The vertical singlet–triplet gap of cis-1,2-dichloroethylene, by partitioning

cis-1,2-Dichloroethylene, C₂H₂Cl₂, has the SMILES Cl/C=C\Cl, whose order numbers its heavy atoms. It is held planar, with these (y, z) in Å and their images under y → −y: Cl1 (1.62, −1.25), C2 (0.67, 0.16), H on C2 (1.22, 1.09). Ĥ is the Coulomb Hamiltonian of 24 electrons (24 more are frozen) in 14 orbitals: 6a₁² 6b₂² 7a₁² 7b₂² 8a₁² 9a₁² 8b₂² 2b₁² 2a₂² 10a₁² 9b₂² 3b₁² of Hartree–Fock (RHF) in cc-pVDZ, and the lowest 2 of the 6 virtual combinations closest to the STO-3G space. Its rounded integrals define a finite-basis problem, not the continuum one. Energies are in mEh, with totals counted from E(RHF) = −995.878 Eh. The Fock levels are 6a₁ −1202, 6b₂ −1140, 7a₁ −996, 7b₂ −783 (26% on H), 8a₁ −699, 9a₁ −618, 8b₂ −556, 2b₁ −549, 2a₂ −488, 10a₁ −470, 9b₂ −454, 3b₁ −361, 3a₂ 240 and 11a₁ 313. Percentages are uncertified weights of orbitals on atoms (all H together) and, below, of vectors in excitations i → a of the RHF determinant (only the largest are listed). The active orbitals are then relaxed to minimize the mean energy of the two states below (CASSCF), and keep their names.

Bound G = E(triplet) − E(singlet) between the lowest states of each spin in these orbitals (labels in C₂v), from growing sets of perturbatively selected configurations. Bounds are rounded outwards. Widths are taken from the printed bounds; other table entries, intermediate steps and diagnostics use unrounded values.

As an exception, the bounds on G come from the printed bounds on the two energies. The Ritz bound U is rounded up.

Each set starts from the heaviest configuration in its spin's lowest state, as found by an untimed diagonalization. The kept configurations give a Ritz bound U, with residual r. Replacing Ĥ's block among the others by anything smaller gives a lower bound, as a small Schur complement. Two choices are a flat floor q, and a scaled diagonal U + κ(D − U), with D each configuration's mean energy. The best q and κ are found from that whole block, and proved by Cholesky factorizations. For small r, the scaled bound is usually about U − e₂/κ, where e₂ = Σr²/(D − U) is the second-order correction.

The singlet (857 ¹A₁ states) starts from RHF's occupations. Its largest second-order terms are 13.8 (3b₁² → 3a₂²), 6.95 (2b₁ 3b₁ → 3a₂²) and 3.76 (9a₁² → 11a₁²). With a residual norm of 205.84 and q = 352, the flat bound is 177.33 − √(174.67² + 205.84²) ≈ −92.7.
kept | ms | U | ‖r‖ | q | flat bound | e₂ | κ | scaled bound | state that limits κ
1 | 240 | 2.7 | 206 | 352 | −92.7 | 43.5 | 0.60 | −61.7 | 28% 9b₂² → 3a₂²
6 | 230 | −27.5 | 141 | 388 | −71.4 | 13.9 | 0.61 | −49.9 | 28% 9b₂² → 3a₂²
20 | 230 | −36.5 | 82.9 | 391 | −52.8 | 4.10 | 0.61 | −43.4 | 28% 9b₂² → 3a₂²
65 | 210 | −39.7 | 40.4 | 412 | −43.7 | 0.859 | 0.62 | −41.2 | 27% 9b₂² → 3a₂²
169 | 280 | −40.51 | 14.7 | 834 | −40.78 | 0.0921 | 0.67 | −40.66 | 24% 9a₁ 10a₁² → 3a₂² 11a₁
387 | 550 | −40.600 | 3.35 | 932 | −40.614 | 0.00401 | 0.69 | −40.608 | 15% 9a₁ 9b₂² → 3a₂² 11a₁
With 169 kept, the scaled bound is 0.055 under the uncertified −40.605, and the flat one 0.17.

The triplet (1044 ³B₂ states) starts from 3b₁ → 3a₂. Its largest second-order terms are 39.7 (2b₁ → 3a₂), 7.64 (9a₁ 2b₁ → 3a₂ 11a₁) and 4.13 (9a₁ 3b₁ → 3a₂ 11a₁). With a residual norm of 205.98 and q = 341, the flat bound is 251.72 − √(89.28² + 205.98²) ≈ 27.2.
kept | ms | U | ‖r‖ | q | flat bound | e₂ | κ | scaled bound | state that limits κ
1 | 400 | 162.5 | 206 | 341 | 27.2 | 70.1 | 0.56 | 74.0 | 59% 2b₁ → 3a₂
8 | 450 | 124.8 | 142 | 415 | 66.3 | 14.3 | 0.61 | 101.7 | 59% 9b₂ → 11a₁
22 | 450 | 118.2 | 105 | 415 | 82.8 | 7.10 | 0.61 | 106.4 | 59% 9b₂ → 11a₁
75 | 350 | 112.5 | 45.6 | 415 | 104.7 | 1.28 | 0.62 | 110.3 | 58% 9b₂ → 11a₁
199 | 370 | 111.24 | 11.8 | 688 | 110.96 | 0.0747 | 0.64 | 111.11 | 45% 10a₁ 9b₂ → 3a₂²
470 | 740 | 111.159 | 2.65 | 819 | 111.147 | 0.00289 | 0.68 | 111.153 | 21% 10a₁² 9b₂ → 3a₂² 11a₁
With 199 kept, the scaled bound is 0.046 under the uncertified 111.156, and the flat one 0.20. Ignoring the signs outside the kept 199, as Gershgorin's discs do, would cut κ from 0.64 to −0.21.

Factorizations show that no other symmetry of either spin in this space falls below its bound. Row by row, with the better lower bound, G lies in [71.3, 224.2], [129.2, 174.7], [142.9, 161.6], [150.0, 153.7], [151.62, 151.90] and [151.753, 151.767]. The last is [4.1294, 4.1298] eV, with a width of 0.0092% of the uncertified |G| = 151.8 mEh. In this space the singlet is lower, as row 1 is the first to show.

Varying C2–C3 (moving its two sides rigidly), with new orbitals and about 45% kept:
C2–C3 | singlet | energy | triplet | energy | G
1.20 Å | ¹A₁, 96% RHF's occupations | [−10.658, −10.649] | ³B₂, 85% 3b₁ → 3a₂ | [197.715, 197.722] | [208.364, 208.380]
1.34 Å | ¹A₁, 94% RHF's occupations | [−40.608, −40.600] | ³B₂, 89% 3b₁ → 3a₂ | [111.153, 111.159] | [151.753, 151.767]
1.60 Å | ¹A₁, 89% RHF's occupations | [7.275, 7.286] | ³B₂, 93% 3b₁ → 3a₂ | [86.040, 86.046] | [78.754, 78.771]

So G falls at each step from 1.20 Å to 1.60 Å.